Weighted clusters for the spin-1/2 Heisenberg model in a field on the Shastry–Sutherland lattice with centred squares, J = (1, 1, 1), h = 1.5

Spins 1/2 sit on the infinite Shastry–Sutherland lattice with centred squares. Its 2D cell has six sites (A1 to A4, B1, B2), and A2(0,−1) is A2 shifted by (0,−1) cells. Each cell's 18 bonds form three symmetry classes:
class 1, J₁ = 1: A1–A2, A1–A2(0,−1), A1–A3, A1–A3(−1,0), A2–A4, A2–A4(−1,0), A3–A4, A3–A4(0,−1) (making a connected net)
class 2, J₂ = 1: A1–A4(−1,0), A2–A3(0,1) (making dimers)
class 3, J₃ = 1: A1–B1, A1–B2, A2–B1(0,1), A2–B2, A3–B1(1,0), A3–B2, A4–B1(1,1), A4–B2 (spokes, making a connected net)
H = Σ J Sᵢ·Sⱼ − h Σ Sᶻᵢ counts each bond once, with h = 1.5 and ħ = 1. Bound the ground-state energy per site, e.

Bounds are rounded outwards (lower ones down, upper ones up), and the levels in the term-by-term sum down. Unless stated otherwise, gaps and percentages come from the printed numbers.

Let c₁, c₂, c₃ be the means of ⟨S·S⟩ over each class and m(A), m(B) those of ⟨Sᶻ⟩ over each letter's sites. Then e = (4/3)c₁ + (1/3)c₂ + (4/3)c₃ − m(A) − 0.5 m(B). Let each bond take the field (3/14)|J| from an A site and 0.375 |J| from a B site. One bond splits by its total Sᶻ, with levels −0.75, 0.25, 1/28, 13/28 in classes 1 and 2; −0.25 ± √(0.5² + (9/112)²), −5/112, 61/112 in class 3. Term by term, e ≥ −(5/3) × 0.75 − (4/3) × 0.7565 > −2.2587.

Any state bounds e from above. These repeat a unit along the given cell vectors, perhaps with commuting or disjoint gates on top, so that interval arithmetic can evaluate them on the infinite lattice.
optimized unit | repeated by | e ≤
six unentangled spins | (1,0) (0,1) | −0.5104
six spins with 18 commuting gates exp(−iθSᶻSᶻ), one a bond, in local axes | (1,0) (0,1) | −0.6419
one 16-site and one 8-site cluster | (2,0) (0,2) | −0.6246
one 12-site cluster joined by two 4-site and one 3-site gate | (1,1) (1,−1) | −0.6607

For Anderson's cluster bound, spread one cell's total couplings, 8 for c₁, 2 for c₂, 8 for c₃, −6 for m(A) and −3 for m(B), over the matching terms in a cluster, to make an operator W. Averaged over its symmetry copies, ⟨W⟩ = 6e in the ground state, so e ≥ λ/6 for its lowest eigenvalue λ. The weights can be tuned, and other terms added with weights that cancel over equivalent places, since neither changes that average. These are six of 50 clusters tried with tuned weights, each the best trade-off of bound and simplicity in its size range, except V, picked as a weaker contrast:
I, B1 with its four neighbours and one further site: B1, A3(−1,0), A4(−1,−1), A1, A2(0,−1), A1(0,−1)
II, A1 with its seven neighbours: A1, A4(−1,0), A2, A3(−1,0), B1, B2, A3, A2(0,−1)
III, A1 with its seven neighbours and two further sites: A1, A4(−1,0), A2, A3(−1,0), B1, B2, A3, A2(0,−1), A4, A4(−1,−1)
IV, B1 with its four neighbours and seven further sites: B1, A3(−1,0), A4(−1,−1), A1, A2(0,−1), A2(−1,−1), B2(−1,−1), A1(0,−1), A3(−1,−1), B2(0,−1), A3, A4(0,−1)
V, a class-1 square with eight of its 13 neighbours: A1, A2, A4, A3, A1(1,0), A2(0,−1), A3(0,1), A4(−1,0), B1, B1(1,0), B1(0,1), B1(1,1)
VI, A1 with its seven neighbours and six further sites: A1, A4(−1,0), A2, A3(−1,0), B1, B2, A3, A2(0,−1), A4, A4(−1,−1), B1(0,1), B2(−1,0), A2(−1,0), A3(−1,1)

The table has certified lower bounds on e, with the number of free weights in brackets. The gap is from a row's best bound to the best trial state's energy, relative to that energy's magnitude, 0.6607.
cluster | sites | bonds by class | equal weights | tuned weights | added pair terms | added three-site terms | gap | seconds
I | 6 | 5+1+4 | −0.9166 | −0.7970 (11) | −0.7953 (27) | −0.7795 (57) | 18% | 0.2
II | 8 | 6+2+6 | −0.8750 | −0.7423 (8) | −0.7398 (20) | −0.7259 (40) | 9.9% | 1
III | 10 | 10+2+8 | −0.8424 | −0.7269 (12) | −0.7150 (36) | −0.7096 (108) | 7.4% | 7
IV | 12 | 11+3+10 | −0.8165 | −0.7189 (31) | −0.7082 (125) | not run | 7.2% | 16
V | 12 | 8+4+8 | −0.8855 | −0.8416 (3) | −0.8196 (11) | −0.8095 (25) | 23% | 4
VI | 14 | 12+3+14 | −0.8076 | −0.7171 (19) | −0.7049 (81) | not run | 6.7% | 40
On VI, tuned weights close 62% of the gap from −0.8076 and added pair terms 8.3%. The 10 sites of III beat the 12 of V by 0.0999.

Number the sites of III from 1 to 10. Each row's terms share its weight evenly.
for | terms | equal weight | mean in a ground state of that W | tuned weight
c₁ | 1–3, 1–4 | 1.6 | −0.082 | 3.08
c₁ | 1–7, 1–8 | 1.6 | −0.036 | 3.07
c₁ | 2–3, 2–4 | 1.6 | −0.153 | 1.04
c₁ | 3–9, 4–10 | 1.6 | −0.623 | 0.48
c₁ | 7–9, 8–10 | 1.6 | −0.218 | 0.33
c₂ | 1–2 | 1 | −0.309 | 1.29
c₂ | 7–8 | 1 | −0.583 | 0.71
c₃ | 1–5, 1–6 | 2 | −0.366 | 3.31
c₃ | 3–6, 4–5 | 2 | −0.057 | 2
c₃ | 5–8, 6–7 | 2 | −0.107 | 1.69
c₃ | 5–10, 6–9 | 2 | 0.012 | 1
m(A) | 1 | −0.75 | −0.286 | −2.36
m(A) | 2 | −0.75 | 0.395 | −0.19
m(A) | 3, 4 | −1.5 | −0.059 | −1.49
m(A) | 7, 8 | −1.5 | 0.038 | −1.26
m(A) | 9, 10 | −1.5 | 0.069 | −0.7
m(B) | 5, 6 | −3 | 0.397 | −3
Equal weights let c₁ be −0.623 on 3–9 but −0.036 on the equivalent 1–7. Tuning gives these two terms the weights 0.24 and 1.5, and both means become −0.271 in a mixture of the tuned W's lowest states. For total Sᶻ = −1, 0, 1, 2, 3, W's lowest levels are −3.9581, −4.2742, −4.3620, −4.3591, −4.2364, and no other sector goes below the least of them. With these rounded weights, interval Cholesky factorization proves W ≥ −4.3620, so e ≥ −0.7270. The table's −0.7269 comes from a separate certificate, with the weights tuned to seven decimals.

That optimum still tells apart operators that the lattice makes equivalent. Added terms equalize the sets (a), (b) and (c) in turn, each the best of up to four tried, using eight of the 24 further free weights.
set | added terms | mean just before its turn | weight
(a) | SˣSˣ + SʸSʸ on 1–3, 1–4 | −0.160 | −0.745
(a) | SˣSˣ + SʸSʸ on 1–7, 1–8 | −0.164 | −0.009
(a) | SˣSˣ + SʸSʸ on 2–3, 2–4 | −0.185 | −0.545
(a) | SˣSˣ + SʸSʸ on 3–9, 4–10 | −0.144 | 0.745
(a) | SˣSˣ + SʸSʸ on 7–9, 8–10 | −0.136 | 0.554
(b) | SˣSˣ + SʸSʸ on 2–7, 2–8 | −0.005 | 0.26
(b) | SˣSˣ + SʸSʸ on 7–10, 8–9 | −0.119 | −0.26
(c) | SˣSˣ + SʸSʸ on 1–5, 1–6 | −0.082 | −1.932
(c) | SˣSˣ + SʸSʸ on 3–6, 4–5 | −0.073 | −0.011
(c) | SˣSˣ + SʸSʸ on 5–8, 6–7 | −0.071 | 0.304
(c) | SˣSˣ + SʸSʸ on 5–10, 6–9 | −0.066 | 1.639
The 17 earlier weights are now 3.631, 3.064, 1.395, 0.04, −0.13, 1.372, 0.628, 4.665, 2.008, 1.394, −0.067, −3.024, −0.242, −1.561, −1.025, −0.148, −3. With this rounding, W ≥ −4.3178, so e ≥ −0.7197, a gain of 0.0073. With unrounded weights, the three steps bring 26.3%, 38.3% and 35.4% of the gain. The table's −0.7150 comes from a separate certificate, with all 36 free weights tuned to seven decimals.

The best lower bound is the table's entry for VI with added pair terms, whose certificate isn't printed. So −0.7049 ≤ e ≤ −0.6607, which is 0.1503 to 0.1945 below the unentangled state's −0.5104. Diagonalizing 12 sites with periods (1,1) (1,−1) gives an uncertified −0.6936.
uncertified mean | optimum of cluster VI | best trial state | difference × coefficient in e
c₁ | −0.2907 | −0.2806 | 0.0135
c₂ | 0.0409 | 0.1640 | 0.0410
c₃ | −0.0607 | −0.0684 | −0.0103
m(A) | 0.0447 | 0.0416 | 0.0031
m(B) | 0.4103 | 0.4168 | −0.0033
The last column adds up to 0.0440, which differs from cluster VI's gap of 0.0442 owing to rounding.

Retuning cluster IV, without added terms, at other values of h gives these bounds, beside some of its uncertified means:
h | e ≥ | m(A) | m(B)
0 | −0.5851 | 0.00 | 0.00
0.5 | −0.6062 | −0.002 | 0.21
1 | −0.6503 | 0.02 | 0.29
2 | −0.8099 | 0.08 | 0.44
2.5 | −0.9206 | 0.13 | 0.46
3.5 | −1.1956 | 0.24 | 0.49
Used as a trial state at another h, the original ground state has energy e + (−(2/3)m(A) − (1/3)m(B))(h − 1.5), which can't be below that row's bound. Since e ≤ −0.6607, h = 2.5 gives (2/3)m(A) + (1/3)m(B) ≤ (−0.9206 + 0.6607)/(−1) ≤ 0.260 and h = 0.5 gives (2/3)m(A) + (1/3)m(B) ≥ (−0.6062 + 0.6607)/1 ≥ 0.054.